Two qubits with YY coupling, and one mode with transverse coupling

With Pauli matrices X, Y, Z and an untruncated oscillator a, in units of a's quantum,
H = 1.5(Z₁ + Z₂) + 0.25Y₁Y₂ + a†a + 0.4(X₁ + X₂)(a + a†).
Bound the ground energy E from below, by sums of squares and by constraints on the ground state's moments.

Bounds are rounded outwards (lower ones down, upper ones up). Gaps and percentages come from the printed numbers.

H is real and commutes with Z₁Z₂(−1)^(a†a) and the relabelling (2 → 1, 1 → 2). A Ritz state with up to 8 quanta gives E ≤ −3.10037713, which is S ≈ 0.0900 below the uncoupled level at −3.0104. Dropping the square A†A with A = 0.4(X₁ + X₂) + a leaves −0.32 + 1.5(Z₁ + Z₂) − 0.32X₁X₂ + 0.25Y₁Y₂, so E ≥ −3.3737, a gap of 3.0 S.

Any other squares A†A may be dropped too, if what remains acts on the qubits alone. Letting A combine a, a† and qubit operators of the same symmetry gives −3.1020, closing 99% of that gap. Further terms in A, the best pair first, with the runners-up in brackets:
X₁X₂a and X₁X₂a†: −3.100415, 99.99% closed (in their place, the pair with Z₁Z₂a would reach about −3.100503 and that with Y₁Y₂a −3.100595).

Pruned and rounded, such a certificate is H = R + Σ Qᵢⱼvᵢ†vⱼ, with Q positive semidefinite and given by its lower triangle:
v = (X₁ + X₂, i(Y₁ + Y₂), a, a†),
Q = [0.39; −0.404, 0.431; 0.25, −0.167, 0.93; 0.15, −0.167, 0, 0.07].
Expanding reproduces H's terms with oscillators, here up to adjoints and relabelling:
X₁a: 0.25 + 0.15 = 0.4
a†a: 0.93 + 0.07 = 1
iY₁a: 0.167 − 0.167 = 0
What remains is R = −1.712 + 0.692(Z₁ + Z₂) − 0.78X₁X₂ − 0.612Y₁Y₂, whose lowest eigenvalue gives E ≥ −3.107. This short version closes 98% of the first gap.

Allowing every A that is linear in the oscillator is the same as minimizing ⟨H⟩ over moments of degree 2 with all ⟨A†A⟩ ≥ 0, and gives −3.1003794. An eigenstate also has ⟨[H, O]⟩ = 0.
A ground state has ⟨O†[H, O]⟩ ≥ 0 as well, since O cannot lower its energy. One case limits the fourth moment:
O = a²: ⟨0.8(X₁a†²a + X₂a†²a) + 2a†²a²⟩ ≤ 0.

In the table O runs over the products whose commutator fits the degree, and ⟨Oᵢ†[H, Oⱼ]⟩ is a positive matrix. A row keeps the bound from a subset of its constraints if that came out higher.
constraints | moments | lower bound | gap/S | time
degree 2: squares | 19 | −3.1003794 | 2.5e-5 | 10 ms
and [H, O] | 19 | −3.10037801 | 9.8e-6 | 10 ms
and O†[H, O] | 19 | −3.10037801 | 9.8e-6 | 30 ms
degree 4: squares alone | 44 | −3.1003794 | 2.5e-5 | 20 ms
and O†[H, O] for O = a² | 44 | −3.10037745 | 3.6e-6 | 20 ms
and [H, O] | 44 | −3.10037729 | 1.8e-6 | 30 ms
and O†[H, O] | 44 | −3.10037714* | 1.1e-7 | 80 ms
*Proved, but the solver was too inaccurate to tell whether these constraints give more.
Squares of degree 4 alone gain nothing, as their quartic terms cannot cancel. The solver's residuals are bounded with the ground state's ‖aᵏψ‖ ≤ 0.8ᵏ, which follows from taking those powers for O. Maximizing ⟨H⟩ under the last row's constraints gives E ≤ −3.1003771 with no trial state.

With ⟨H⟩ held below the Ritz bound, the sixth row encloses these moments of the equal mixture of ground states:
moment | first row's optimum (uncertified) | proved
⟨Z₁⟩ | −0.970 | [−0.9705, −0.9704]
⟨Y₁Y₂⟩ | −0.087 | [−0.0866, −0.0865]
⟨X₁a⟩ | −0.125 | [−0.1252, −0.1251]
⟨a²⟩ | 0.100 | [0.1000, 0.1001]
⟨a†a⟩ | 0.033 | [0.0328, 0.0329]